33 electrons in a two-dimensional parabolic dot

N = 33 electrons have H = Σ½(pᵢ² + rᵢ²) + ΣV(rᵢⱼ) on ℝ², in oscillator units, with V = 1/r for each of 528 pair distances r. The ratio of the oscillator length to the effective Bohr radius is thus 1. E is the ground-state energy.

Bounds are rounded outwards (lower ones down, upper ones up), and the constants in the tangent and Onsager bounds in the safe direction. Gaps come from the printed numbers.

Filling shells gives 2 × 1 + 4 × 2 + 6 × 3 + 8 × 4 + 10 × 5 + 3 × 6 = 128 for V = 0, of which 127 is internal. Keeping fractions x of the internal kinetic energy and y of the trap leaves 127√(xy).

Tangent: convexity in r² gives 1/r ≥ 3/(2 × 3.7) − r²/(2 × 3.7³). Over 528 pairs that uses 33 × 1/3.7³ ≤ 0.65150 of the trap, so E ≥ 1 + 127√0.34850 + 792/3.7, at least 290.02.

Pairs: give them 0.1 of the kinetic energy and 0.7 of the trap, as 0.2p²/33 + 0.7r²/66 + 1/r each. Its levels are certified to be at least 0.4290 if even and 0.4295 if odd, and the Young diagram [2¹⁶,1] allows the most even pairs, (528 − 240)/2 = 144. So E ≥ 1 + 127√(0.9 × 0.3) + 144 × 0.4290 + 384 × 0.4295 ≥ 293.69. Giving them everything, as Hall and Post do, yields 277.78.

Onsager: centre a countercharge 33 on the centre of mass, ρ = 0, with surface density ∝ √(4.8² − ρ²). In the plane its potential is at least 24.75π(1 − ρ²/46.08)/4.8, and its self-energy is 326.7π/4.8. Spreading each electron on a sphere of radius 4.8/√99 costs at most √99/4.8. As field energy is positive, ΣV + 0.70308 × ½Σρᵢ² ≥ 1 × (320.736 − 68.406) up to rounding, so E ≥ 1 + 127√0.29692 + 252.330, at least 322.53.

From above, average the C(12, 3) determinants of least quanta at internal frequency Ω. By relative quanta q, with 1/r in units of √(πΩ/2):
q | pairs | ⟨1/r⟩ | product
0 | 36.346 | 1 | 36.346
1 | 140.152 | 1/2 | 70.076
2 | 48.543 | 1/2 | 24.272
3 | 129.963 | 3/8 | 48.736
4 | 35.694 | 3/8 | 13.385
5 | 79.440 | 5/16 | 24.825
6 | 17.905 | 5/16 | 5.595
7 | 30.963 | 35/128 | 8.466
8 | 4.844 | 35/128 | 1.325
9 | 4.027 | 63/256 | 0.991
10 | 0.123 | 63/256 | 0.030
The sum is 234.047, so the energy is 1 + 63.5(Ω + 1/Ω) + 293.334√Ω, and Ω = 0.48 gives E ≤ 367.00.

Relative to the shift 367.00 − 128, the gaps are 32% for the tangent, 31% for pairs and 19% for Onsager, so 322.53 ≤ E ≤ 367.00.

For other N:
N | free | tangent point | tangent bound | radius | Onsager | Ω | upper
16 | 44 | 3 | 88.44 | 3.95 | 91.35 | 0.54 | 109.32
32 | 122 | 3.65 | 275.59 | 4.75 | 305.64 | 0.48 | 348.42
34 | 134 | 3.7 | 304.69 | 4.8 | 339.75 | 0.48 | 385.91
66 | 360 | 4.55 | 904.55 | 5.85 | 1064.54 | 0.43 | 1168.25